Sums of squares for a spin-½ chain with XIZ, ZIX, XZ, ZX and YY terms

Each site n ∈ ℤ has a spin ½, with Pauli matrices Xₙ, Yₙ, Zₙ, and

H = Σₙ [−XₙZₙ₊₂ − ZₙXₙ₊₂ + XₙZₙ₊₁ + ZₙXₙ₊₁ − 0.5 YₙYₙ₊₁].

Bound the ground-state energy per site, e, by writing H as a constant plus squares.

Bounds are rounded outwards (lower ones down, upper ones up), but values after ≈ are rounded to the nearest. Gaps come from the printed numbers.

Term by term, e ≥ −4.5. Anticommuting terms do better, with a term shared among its translates where that helps: (−Z₁X₃ + 0.5X₁Z₂ + 0.5X₂Z₃)² = 1.5 and (−X₁Z₃ + Z₁X₂ − 0.5Y₂Y₃)² = 2.25, so e ≥ −√1.5 − 1.5 ≥ −2.725.

A square A†A has a nonnegative mean, and a Pauli string's lies in [−1, 1]. Write ≃ for equality once summed over translates.
A = 11 − 2Y₁Y₂ + 4Z₁X₂ + 5Z₂X₃ − 8X₁Z₃ has A†A = 230 − 16X₁Z₂ − 44Y₁Y₂ + 88Z₁X₂ + 110Z₂X₃ − 176X₁Z₃ ≃ 230 − 16X₁Z₂ − 44Y₁Y₂ + 198Z₁X₂ − 176X₁Z₃.
B = 11 + 4X₁Z₂ − 2Y₁Y₂ + 5X₂Z₃ − 8Z₁X₃ has B†B = 230 + 88X₁Z₂ − 44Y₁Y₂ − 16Z₁X₂ + 110X₂Z₃ − 176Z₁X₃ ≃ 230 + 198X₁Z₂ − 44Y₁Y₂ − 16Z₁X₂ − 176Z₁X₃.
The summand of H is then ≃ (1/182) A†A + (1/182) B†B − 230/91 − (3/182) Y₁Y₂ − (3/91) X₁Z₃ − (3/91) Z₁X₃, so e ≥ −230/91 − 3/182 − 3/91 − 3/91 = −475/182 ≈ −2.6099.

A better choice:
C = 11 + 3X₂Z₃ + 3Z₂X₃ + 2X₃Z₄ − Y₃Y₄ + 2Z₃X₄ − 3X₁Z₃ − 3Z₁X₃ − 2X₃Z₅ − 2Z₃X₅ has C†C ≃ 174 − 26X₁X₂ + 106X₁Z₂ + 4Y₁Y₂ + 106Z₁X₂ − 26Z₁Z₂ + 12X₁X₃ − 110X₁Z₃ + 26Y₁Y₃ − 110Z₁X₃ + 12Z₁Z₃ − 24X₁X₄ − 24Z₁Z₄ + 12X₁X₅ + 12Z₁Z₅.
D = Y₁ + 2Y₂ − 2Y₃ + 3iX₂Z₃ − 3iZ₂X₃ + iX₃Z₄ − iZ₃X₄ − 2iX₁Z₃ + 2iZ₁X₃ − 2iX₃Z₅ + 2iZ₃X₅ has D†D ≃ 45 + 4X₁X₂ − 24Y₁Y₂ + 4Z₁Z₂ − 10X₁X₃ − 20Y₁Y₃ − 10Z₁Z₃ + 16X₁X₄ + 16Z₁Z₄ − 8X₁X₅ − 8Z₁Z₅.
E = 4Y₁ − 6Y₂ + 3Y₃ + 3iX₁Z₂ − 3iZ₁X₂ − 3iX₂Z₃ + 3iZ₂X₃ has E†E = 97 + 60X₁X₂ − 66Y₁Y₂ + 60Z₁Z₂ + 54X₂X₃ − 54Y₂Y₃ + 54Z₂Z₃ + 18X₁X₃ + 24Y₁Y₃ + 18Z₁Z₃ ≃ 97 + 114X₁X₂ − 120Y₁Y₂ + 114Z₁Z₂ + 18X₁X₃ + 24Y₁Y₃ + 18Z₁Z₃.
The summand of H is then ≃ 0.00909 C†C + 0.0136 D†D + 0.0016 E†E − 2.34886 − 0.00046 X₁X₂ + 0.03646 X₁Z₂ − 0.01796 Y₁Y₂ + 0.03646 Z₁X₂ − 0.00046 Z₁Z₂ − 0.00188 X₁X₃ − 0.0001 X₁Z₃ − 0.00274 Y₁Y₃ − 0.0001 Z₁X₃ − 0.00188 Z₁Z₃ + 0.00056 X₁X₄ + 0.00056 Z₁Z₄ − 0.00028 X₁X₅ − 0.00028 Z₁Z₅, so e ≥ −2.44904, after subtracting the sizes of the leftover strings.

Matrix-product states of bond dimension χ give e ≤ −2.197 (χ = 2) and −2.231 (χ = 4 to 32). From its unrounded means, the best has ⟨C†C⟩ = 11.2, ⟨D†D⟩ = 4.1 and ⟨E†E⟩ = 3.2. With their weights these contribute 0.102 + 0.056 + 0.005 = 0.163 to its excess of about 0.218 over −2.44904, and the leftover strings the rest. The best product state found has −2.000, which puts the correlation energy at about 0.231. Gaps to −2.231 below are fractions of that.

A semidefinite program finds the best squares built from all strings, of limited length, in a window of sites, with leftover terms of H bounded by their size:

most factors | most sites spanned | window | strings | e ≥ | gap | time
1 | 1 | 4 | 13 | −3.62501 | 603% | 0.01 s
1 | 1 | 12 | 37 | −3.62501 | 603% | 0.02 s
2 | 2 | 4 | 40 | −2.577 | 150% | 0.01 s
2 | 2 | 10 | 112 | −2.409 | 77% | 0.07 s
2 | 3 | 6 | 100 | −2.313 | 35% | 0.07 s
3 | 3 | 4 | 112 | −2.577 | 150% | 0.05 s
3 | 3 | 6 | 208 | −2.279 | 21% | 0.4 s
2 | 3 | 10 | 184 | −2.297 | 29% | 0.5 s
3 | 3 | 8 | 304 | −2.259 | 12% | 3 s
3 | 4 | 6 | 397 | −2.278 | 20% | 2 s

So −2.259 ≤ e ≤ −2.231. The lower bound comes from the row (3, 3, 8), by a separate certificate that is not printed.

uncertified mean | best row's optimum | trial state
XₙZₙ₊₂ | 0.530 | 0.516
ZₙXₙ₊₂ | 0.530 | 0.516
XₙZₙ₊₁ | −0.535 | −0.543
ZₙXₙ₊₁ | −0.535 | −0.543
YₙYₙ₊₁ | 0.258 | 0.231
XₙXₙ₊₁ | −0.348 | −0.367
ZₙZₙ₊₁ | −0.348 | −0.367
XₙXₙ₊₂ | 0.338 | 0.374
YₙYₙ₊₂ | 0.216 | 0.169